Temple and Schur bounds for V₅ as a ring of 5

Sites 1, 3, 5 are V⁴⁺ (s = 1/2); sites 2, 4 are V³⁺ (s = 1). H = Σ J Sᵢ·Sⱼ over 5 bonds (model values, cm⁻¹):
J = 120 on 1–5
J = 50 on 3–4
J = 40 on 1–2, 2–3, 4–5
Bound E(S), the lowest energy of total spin S, and find the ground state's spin.

Bounds are rounded outwards (lower ones down, upper ones up), and the squared elements w and the terms of Schur's sum are rounded up. Errors and differences come from the printed numbers.

With S(…) summing spins, H is H₀ = 120 S₁·S₅ + 40 S(1,3,5)·S(2,4) plus V = −40 S₁·S₄ − 40 S₂·S₅ + 10 S₃·S₄. If S(1,5), S(1,3,5) and S(2,4) have spins a, b and c, H₀ has Kambe's levels ε = 60 a(a+1) − 20 b(b+1) − 20 c(c+1) + 20 S(S+1) − 90. Piece by piece,
  −40 S₁·S₄ ≥ −40×(1/2)×1 = −20
  −40 S₂·S₅ ≥ −40×1×(1/2) = −20
  10 S₃·S₄ ≥ −10×(1/2)×(1 + 1) = −10
So V ≥ −20 − 20 − 10 = −50.

By Weyl, a sector's nth level is at least its nth ε − 50; ρ is this bound for n = 2. Its first Kambe state has ⟨H⟩ = η ≥ E, where each bond of V adds J × projection factors × the dot product of the groups it joins. V's squared elements w to other states follow from 6j symbols, and only nonzero ones are listed. Temple gives E ≥ η − Σw/(ρ − η) if η < ρ. The Schur complement gives E ≥ L if L < ρ and Σ w/(ε − 50 − L) ≤ η − L.

S = 3/2, 7 multiplets: (a, b, c) = (0, 1/2, 2) at ε = −150, (1, 3/2, 2) at −90, (0, 1/2, 1) at −70, (1, 1/2, 2) at −30, …
  η = −150 + 0 + 0 + 10×(1/2)×(−3/2) = −157.5, and ρ = −140.
  To (0, 1/2, 1) at −70: w = 10²×5/16 = 31.25
  To (1, 3/2, 1) at −10: w = (−40 − 40)²×1/48 < 133.34
  To (1, 1/2, 1) at 50: w = (−40 − 40)²×5/48 < 666.67
  Temple: E ≥ −157.5 − 831.26/17.5 ≥ −205.01, worse than Weyl's −200.
  Schur: L = −163.58 works, as 31.25/43.58 + 133.34/103.58 + 666.67/163.58 ≤ 0.7171 + 1.2874 + 4.0755 = 6.08 ≤ 6.08.

S = 1/2, 6 multiplets: (a, b, c) = (1, 3/2, 2) at ε = −150, (0, 1/2, 1) at −130, (0, 1/2, 0) at −90, (1, 3/2, 1) at −70, …
  η = −150 − 40×(1/3)×(1/2)×(−9/2) − 40×(1/2)×(1/3)×(−9/2) + 10×(1/3)×(1/2)×(−9/2) = −97.5, and ρ = −180.
  To (0, 1/2, 1) at −130: w = (−40 − 40)²×5/24 < 1334
  To (1, 3/2, 1) at −70: w = (−40 + 40 + 10)²×5/144 < 3.473
  To (1, 1/2, 1) at −10: w = (−40 + 40 − 2×10)²×5/72 < 27.78
  Temple fails, as η ≥ ρ.
  Schur: L = −193.88 works, as 1334/13.88 + 3.473/73.88 + 27.78/133.88 ≤ 96.11 + 0.048 + 0.208 = 96.366 ≤ 96.38.

S = 5/2, 4 multiplets: (a, b, c) = (0, 1/2, 2) at ε = −50, (1, 3/2, 2) at 10, (1, 1/2, 2) at 70, (1, 3/2, 1) at 90.
  η = −50 + 0 + 0 + 10×(1/2) = −45, and ρ = −40.
  To (1, 3/2, 1) at 90: w = (−40 − 40)²×1/8 = 800
  Temple: E ≥ −45 − 800/5 ≥ −205.00, worse than Weyl's −100.
  Schur: L = −53.56 works, as 800/93.56 ≤ 8.551 ≤ 8.56.

Diagonalization certifies −162.489 ≤ E(3/2) ≤ −162.488. Errors from that upper end, relative to η − E ≈ −157.5 + 162.488 = 4.988, with Schur and Ritz keeping the lowest Kambe states exactly:
  Weyl: ≥ −200 (752%)
  Temple: ≥ −205.01 (852%)
  1 state: ≥ −163.58 (22%), ≤ −157.5 (100%)
  2 states: ≥ −163.72 (25%), ≤ −157.50 (100%)
  3 states: ≥ −163.29 (16%), ≤ −157.87 (93%)
  5 states: ≥ −163.29 (16%), ≤ −158.70 (76%)
  6 states: ≥ −163.31 (16%), ≤ −158.74 (75%)
Schur's bound holds at every size, but need not rise with it.
Second-order perturbation theory, −157.5 − 31.25/80 − 133.34/140 − 666.67/200 ≈ −162.18, is too high by 6.2% of η − E.

For other spins Weyl gives E(7/2) ≥ 100 from (1, 3/2, 2). That leaves S = 1/2 and 3/2 open. With every sector diagonalized, E(3/2) ≤ −162.4884 and any other spin has E ≥ −162.4844, so 3/2 is lowest, by at least 0.004 cm⁻¹.